Quantum free energy of a double well with a promoting mode at T = 1/2

With ħ and Boltzmann's constant 1, H = (p_x² + p_y²)/2 + V on the whole plane, and V = −3x² + (1/2)y² + (x² − (1/2)y)² + (1/4)x⁴. Bound F = −T ln Z, where Z = tr e^(−H/T).

Bounds are rounded outwards (lower ones down, upper ones up), and the gaps between them come from the printed numbers, unless stated otherwise.

Expanded, V = (5/4)x⁴ − x²y − 3x² + (3/4)y².

Take a Gaussian state centred at (31/30, 4/5) with covariances [1/6, 1/10; 1/10, 3/5] in position and [17/10, −1/5; −1/5, 7/10] in momentum. By Wick, ⟨x⁴⟩ ≈ 2.29126, ⟨x²y⟩ ≈ 1.19422, ⟨x²⟩ ≈ 1.234444 and ⟨y²⟩ ≈ 1.2400, so ⟨H⟩ ≈ 1.20000 + 2.86408 − 1.19422 − 3.70333 + 0.93000 ≈ 0.0965. The covariances' product has eigenvalues (n + ½)² = 0.251027, 0.412306, and those Bose occupations give the entropy S = Σ[(n + 1)ln(n + 1) − n ln n] ≈ 0.4371. Any state has ⟨H⟩ − TS ≥ F (Gibbs–Bogoliubov), so F ≤ −0.1220.

Oscillator states |n,m⟩ of frequencies 13/4 and 5/4 about (1, 3/4) have ⟨H⟩ ≈ 0.1775n² + 2.956n + 1.225m + 0.01256, whose lowest values are 0.013, 1.238, 2.463, 3.146, 3.688, 4.371. By Peierls's inequality their Boltzmann factors sum to at most Z, so all those with n, m ≤ 17 together give F ≤ −0.0335.

From below, V = (1/6)x² + (1/2)y² − (7/6)y − 37/18 + P with P = (x² − (1/2)y − 7/6)² + (1/4)(x² − 5/3)² ≥ 0. Dropping P lowers every level, and leaves a harmonic well with floor −197/72 at (0, 7/6) and ω² = 1/3, 1. The floor plus Σ T ln(2 sinh(ω/2T)), about −2.73611 + 0.09940 + 0.42729, gives F ≥ −2.2095.

Golden–Thompson, tr e^(A+B) ≤ tr e^A e^B, puts F above its classical value: Z ≤ (T/2π) ∫e^(−V/T). The first factor is 0.07958, and interval arithmetic puts the integral at most 211.7, so F ≥ −1.4121.

Jensen's inequality for paths about their centroid (Feynman–Hibbs) smears V with variance 1/(12T) = 1/6 into (5/4)x⁴ − x²y − (7/4)x² + (3/4)y² − (1/6)y − 13/48. The same formula then bounds Z from below, with an integral of at least 24.566, so F ≤ −0.3351.

Another split, picked for its gap in a larger basis, is V = (5/2)x² + (1/2)y² − 2y − 25/4 + P with P = (x² − (1/2)y − 2)² + (1/4)(x² − 3)². Now keep P, and let Π project on the harmonic well's states of few quanta. The levels of ΠHΠ bound F from above. Replacing P by the smaller PΠ(ΠPΠ)⁻¹ΠP (Bazley–Fox) bounds it from below, and changes only finitely many harmonic levels, so the rest sum exactly. Gaps are relative to the estimated mean energy above V's minimum, Δ ≈ 2.45.
quanta | states | F ≥ | F ≤ | gap/Δ | time
1 | 3 | −4.824 | 1.763 | 269% | <0.01 s
2 | 6 | −3.867 | 0.605 | 183% | <0.01 s
4 | 15 | −1.987 | −0.403 | 65% | <0.01 s
6 | 28 | −0.728 | −0.517 | 8.6% | <0.01 s
8 | 45 | −0.569 | −0.555 | 0.57% | <0.01 s
12 | 91 | −0.56264 | −0.56197 | 0.027% | 0.02 s
16 | 153 | −0.562464 | −0.562418 | 0.0019% | 0.05 s
22 | 276 | −0.5624544 | −0.5624535 | 3.7×10⁻⁵% | 0.2 s
With 45 states the first levels lie in [−0.272, −0.265], [0.022, 0.031], [0.70, 0.73], [1.09, 1.13], [1.70, 1.75], [1.97, 2.22]. With the first split, 45 states would leave an unrounded gap of 23% of Δ. That split's harmonic bound beats the first row's lower bound.

These are the bounds on F over a range of temperatures, with each simple method's parameters chosen anew.
T | harmonic: F ≥ | classical: F ≥ | 276 states | Gaussian: F ≤ | Peierls: F ≤ | Hibbs: F ≤
1 | −3.160 | −1.810 | [−1.313, −1.312] | −0.530 | −0.663 | −1.252
1/2 | −2.210 | −1.413 | [−0.563, −0.562] | −0.122 | −0.033 | −0.335
1/4 | −1.948 | −1.580 | [−0.342, −0.341] | −0.057 | 0.008 | 0.183
1/8 | −1.890 | −1.843 | [−0.282, −0.281] | −0.055 | 0.010 | 0.639